Weighted cluster bounds for the ionic Hubbard model on a two-dimensional net with four-rings, 12-rings and five sites per cell at n = 1/2

Spin-½ electrons move on an infinite two-dimensional lattice with sites A, B, C, D and E in each cell. Each cell's bonds, with the far end's cell offset in brackets, are of three types:
  α: A–B
  β: A–C, A–D, A–D(1,0), C–A(1,0)
  γ: B–E, E–B(1,1)
Coordination numbers are 5 for A, 3 for B, and 2 for C, D and E.

  H = −Σ_bonds t T_ij + Σ_sites [U d_i + ε n_i],

with T_ij = Σ_σ (c†_iσ c_jσ + h.c.), n_i = n_i↑ + n_i↓ and d_i = n_i↑ n_i↓. Here t = 1 and U = 4; ε = −1 on A and E; ε = 1 on B, C and D. There are n = 1/2 electrons per site, or 5/2 per cell, and e is the ground-state energy per site. How well do clusters of 2 to 8 sites, and stars, bound e from below?

Bounds are rounded outwards (lower ones down, upper ones up), and levels are rounded down unless marked “about”. Unless stated otherwise, gaps and percentages come from the printed numbers.

Single bonds. Sharing each site's terms equally among its bonds writes H − μ Σ n_i, with μ = −1.5, as a sum of two-site operators h.
  α, 1 per cell (1 = A, 2 = B): h = −T_12 + 0.8 d_1 + (4/3) d_2 + 0.1 n_1 + (5/6) n_2. With N = 0 to 4 electrons the lowest levels are 0, 7/15 − (1/30)√1021 ≥ −0.5985, −0.7461, 37/15 − (1/30)√1261 ≥ 1.2829 and 4.
  β, 4 per cell (1 = A, 2 = C): h = −T_12 + 0.8 d_1 + 2 d_2 + 0.1 n_1 + 1.25 n_2. The levels are 0, 0.675 − 0.025√2129 ≥ −0.4786, −0.4419, 1.8820 and 5.5.
  γ, 2 per cell (1 = B, 2 = E): h = −T_12 + (4/3) d_1 + 2 d_2 + (5/6) n_1 + 0.25 n_2. The levels are 0, −0.5, −0.2565, 79/24 − (1/24)√577 ≥ 2.2907 and 5.5.
A cell has ⟨Σ n_i⟩ = 2.5, so e ≥ [−0.7461 + 4 × (−0.4786) + 2 × (−0.5) − 1.5 × 2.5]/5 = −1.4821.

Stars. Give each site its own terms and half of each of its bonds. Its neighbours then enter through a single orbital 2, with hopping ½√(Σt²).
  A: Σt² = 5 × 1², so h = −√1.25 T_12 + 4 d_1 − n_1, with lowest level −2.5367 at N = 2.
  B: Σt² = 3 × 1², so h = −√0.75 T_12 + 4 d_1 + n_1, with lowest level −0.8945 at N = 2.
  C and D: Σt² = 2 × 1², so h = −√0.5 T_12 + 4 d_1 + n_1, with lowest level −0.6617 at N = 2.
  E: Σt² = 2 × 1², so h = −√0.5 T_12 + 4 d_1 − n_1, with lowest level −1.8137 at N = 2.
So e ≥ [−2.5367 − 0.8945 + 2 × (−0.6617) − 1.8137]/5 ≥ −1.3137.

Upper bounds come from trial states. Uncorrelated sites, filled at random so as to minimize just the on-site terms, have energy −0.3. A Hartree–Fock state in a doubled cell (local spins up to 0.38, hardly any net spin) gives e ≤ −0.9343. Separate strips holding 13/14 of the bonds, in matrix-product states of bond dimension 120, give e ≤ −0.9387. A gap is the distance from a lower bound to −0.9387, relative to the energy −0.3 + 0.9387 = 0.6387 gained over the uncorrelated sites.

Anderson's clusters. Averaging a ground state over the lattice's symmetries keeps its energy and gives equivalent terms equal means. The equivalent sites are C ~ D. So if a cluster operator h has the same total coefficient, for each type of term, as one cell of H − μ Σ n_i, then 5e − 2.5μ = ⟨h⟩, which is at least the lowest level λ of h over all sectors of particle number and Sᶻ. Each bound has its own best μ, and a cluster's means refer to a mixture of the lowest states of h with the right density. Several clusters (I, II, …) may share h, and then their λ add. In equal sharing, each of them counts once for every symmetric copy that it has per cell. The table gives the lower bound on e when each total is shared equally, and when the shares are optimized. Sites are named by position, so B10 is site B of cell (1,0).
row | sites | shape | bonds | largest sector | equal weights | optimized | gap | seconds
(a) | A00 B00 C00; A00 B00 E00 | path; path | 1α 1β; 1α 1γ | 9 | −1.5527 | −1.3763 | 69% | 0.1
(b) | A00 B00 E00; A00 C00 A10 | path; path | 1α 1γ; 2β | 9 | −1.3622 | −1.3600 | 66% | <0.1
(c) | A00 B00 C00 E00 | path | 1α 1β 1γ | 36 | −1.3407 | −1.3407 | 63% | <0.1
(d) | A00 B00 C00 E00 D10 | tree | 1α 2β 1γ | 100 | −1.2784 | −1.2784 | 53% | <0.1
(e) | E00 C01 A11 B11 E11 | tree | 1α 1β 2γ | 100 | −1.2760 | −1.2760 | 53% | <0.1
(f) | A00 B00 C00 E00 A10 D10 | 4-ring, two dangling sites | 1α 4β 1γ | 400 | −1.2054 | −1.2019 | 41% | 0.3
(g) | B00 E00 C01 A11 B11 E11 | tree | 1α 1β 3γ | 400 | −1.3186 | −1.2703 | 52% | 0.5
(h) | A00 B00 C00 E00 A10 B10 D10 | 4-ring, three dangling sites | 2α 4β 1γ | 1225 | −1.2951 | −1.1996 | 41% | 1
(i) | E00 A01 C01 A11 B11 D11 E11 | 4-ring, three dangling sites | 1α 4β 2γ | 1225 | −1.1744 | −1.1708 | 36% | 1
(j) | A00 B00 C00 E00 A10 B10 D10 E10 | 4-ring, four dangling sites | 2α 4β 2γ | 4900 | −1.1881 | −1.1881 | 39% | 2
(k) | A00 C00 A10 B10 C10 D10 E10 D20 | 4-ring, four dangling sites | 1α 6β 1γ | 4900 | −1.1894 | −1.1452 | 32% | 5
With equal weights (g), (h), (j) and (k) each lose to some smaller cluster. Optimized, (i) with 7 sites beats every equal-weight row.

Number the sites as listed, from 1. Row (a) has bonds α 12, β 13 in I and α 12, γ 23 in II. Its optimized weights, at μ = −1.65, round to
  h on I = −0.62 T_12 − 4 T_13 + 4.38 d_1 + 0.46 d_2 + 8 d_3 + 0.43 n_1 + 0.64 n_2 + 5.3 n_3.
  h on II = −0.38 T_12 − 2 T_23 − 0.38 d_1 + 3.54 d_2 + 4 d_3 + 0.22 n_1 + 2.01 n_2 + 0.65 n_3.
With 0, 1, 2, … electrons the lowest levels are about 0.00, −1.932, −1.924, −0.78, 0.70, 10.69, 25.58 on I; 0.00, −0.830, −0.829, −0.825, 0.10, 5.76, 12.92 on II. The proved minima give e ≥ [−1.9319 − 0.8301 − 1.65 × 2.5]/5 = −1.3774. A separate certificate, not shown, has less rounded coefficients, and its own minima over all particle numbers give −1.3763.

Row (b) has bonds α 12, γ 23 in I and β 12 23 in II. Its optimized weights, at μ = −1.86, round to
  h on I = −T_12 − 2 T_23 + 0.77 d_1 + 4 d_2 + 4 d_3 + 0.51 n_1 + 2.86 n_2 + 0.86 n_3.
  h on II = −4(T_12 + T_23)/2 + 3.23(d_1 + d_3)/2 + 8 d_2 + 0.35(n_1 + n_3)/2 + 5.72 n_2.
The levels are about 0.00, −0.650, −0.649, 0.58, 2.64, 9.03, 17.23 on I; 0.00, −1.01, −1.501, −0.48, 1.19, 9.01, 23.37 on II. The proved minima give e ≥ [−0.6504 − 1.5006 − 1.86 × 2.5]/5 = −1.3602. A separate certificate with less rounded coefficients gives −1.3600.

Row (f) has bonds α 12, β 13 16 35 56, γ 24. Its optimized weights, at μ = −0.78, round to
  h = −T_12 − 2.42(T_13 + T_16)/2 − 1.58(T_35 + T_56)/2 − 2 T_24 + 2.84 d_1 + 1.16 d_5 + 4 d_2 + 8(d_3 + d_6)/2 + 4 d_4 − 0.09 n_1 − 0.13 n_5 + 1.78 n_2 + 3.56(n_3 + n_6)/2 − 0.22 n_4.
The levels are about 0.00, −1.88, −3.34, −4.060, −4.057, −3.21, −1.84, 0.47, 4.38, 9.67, 15.66, 22.48, 29.80. The proved minimum gives e ≥ [−4.0600 − 0.78 × 2.5]/5 = −1.2020. A separate certificate with less rounded coefficients gives −1.2019.

Row (k) has bonds α 34, β 12 16 23 35 36 38, γ 47. In its certificate, at μ = −0.8, h is the sum over rows of the coefficient times the average of the operators.
operators | equal share | mean at equal shares (uncertified) | optimized coefficient, rounded
T_ij on β bonds, total −4:
  T_12, T_16 | 1/3 | 0.84 | −1.24
  T_23, T_36 | 1/3 | 0.75 | −2
  T_35, T_38 | 1/3 | 0.66 | −0.76
d_i on A, total 4:
  d_1 | 1/2 | 0.06 | 0.63
  d_3 | 1/2 | 0.15 | 3.37
d_i on C and D, total 8:
  d_2, d_6 | 1/2 | 0.01 | 6.59
  d_5, d_8 | 1/2 | 0.002 | 1.41
n_i on A, total −0.2:
  n_1 | 1/2 | 0.79 | 0.14
  n_3 | 1/2 | 0.89 | −0.34
n_i on C and D, total 3.6:
  n_2, n_6 | 1/2 | 0.32 | 3.43
  n_5, n_8 | 1/2 | 0.13 | 0.17
The terms that leave no choice add −T_34 − 2 T_47 + 4 d_4 + 4 d_7 + 1.8 n_4 − 0.2 n_7.
The levels are about 0.00, −1.88, −3.26, −3.722, −3.727, −3.61, −3.45, −2.92, −2.20, −1.04, 0.38, 2.54, 6.18, 11.27, 16.60, 22.74, 30.00. The proved minimum gives e ≥ [−3.7271 − 0.8 × 2.5]/5 ≥ −1.1455. A separate certificate with less rounded coefficients gives −1.1452. Equal weights let ⟨n_2⟩ exceed ⟨n_5⟩ by 0.19, and the optimum brings both to about 0.23.

Reweighting (k) gains 0.0442, or 18% of its gap at equal weights. By the unrounded bounds of separate runs, reweighting only n_i gives 37% of that gain, only d_i gives 24% and only T_ij gives 5%. Reweighting all but n_i gives 50%, all but d_i gives 74% and all but T_ij gives 65%.

The gap 0.2065 of (k) splits among the terms of H by the difference of their uncertified means:
term | coefficient per site | mean in the bound | in the best trial state | part of the gap
T_ij on α bonds | −0.2 | 0.685 | 0.730 | −0.009
T_ij on β bonds | −0.8 | 0.725 | 0.654 | 0.057
T_ij on γ bonds | −0.4 | 1.044 | 0.543 | 0.200
d_i on A | 0.8 | 0.099 | 0.117 | 0.014
d_i on B | 0.8 | 0.022 | 0.013 | −0.007
d_i on C and D | 1.6 | 0.006 | 0.005 | −0.002
d_i on E | 0.8 | 0.037 | 0.019 | −0.014
n_i on A | −0.2 | 0.832 | 0.884 | −0.010
n_i on B | 0.2 | 0.421 | 0.330 | −0.018
n_i on C and D | 0.4 | 0.231 | 0.235 | 0.002
n_i on E | −0.2 | 0.784 | 0.816 | −0.006

Result: −1.1452 ≤ e ≤ −0.9387, a gap of 32%. The lower bound comes from the separate certificate for row (k).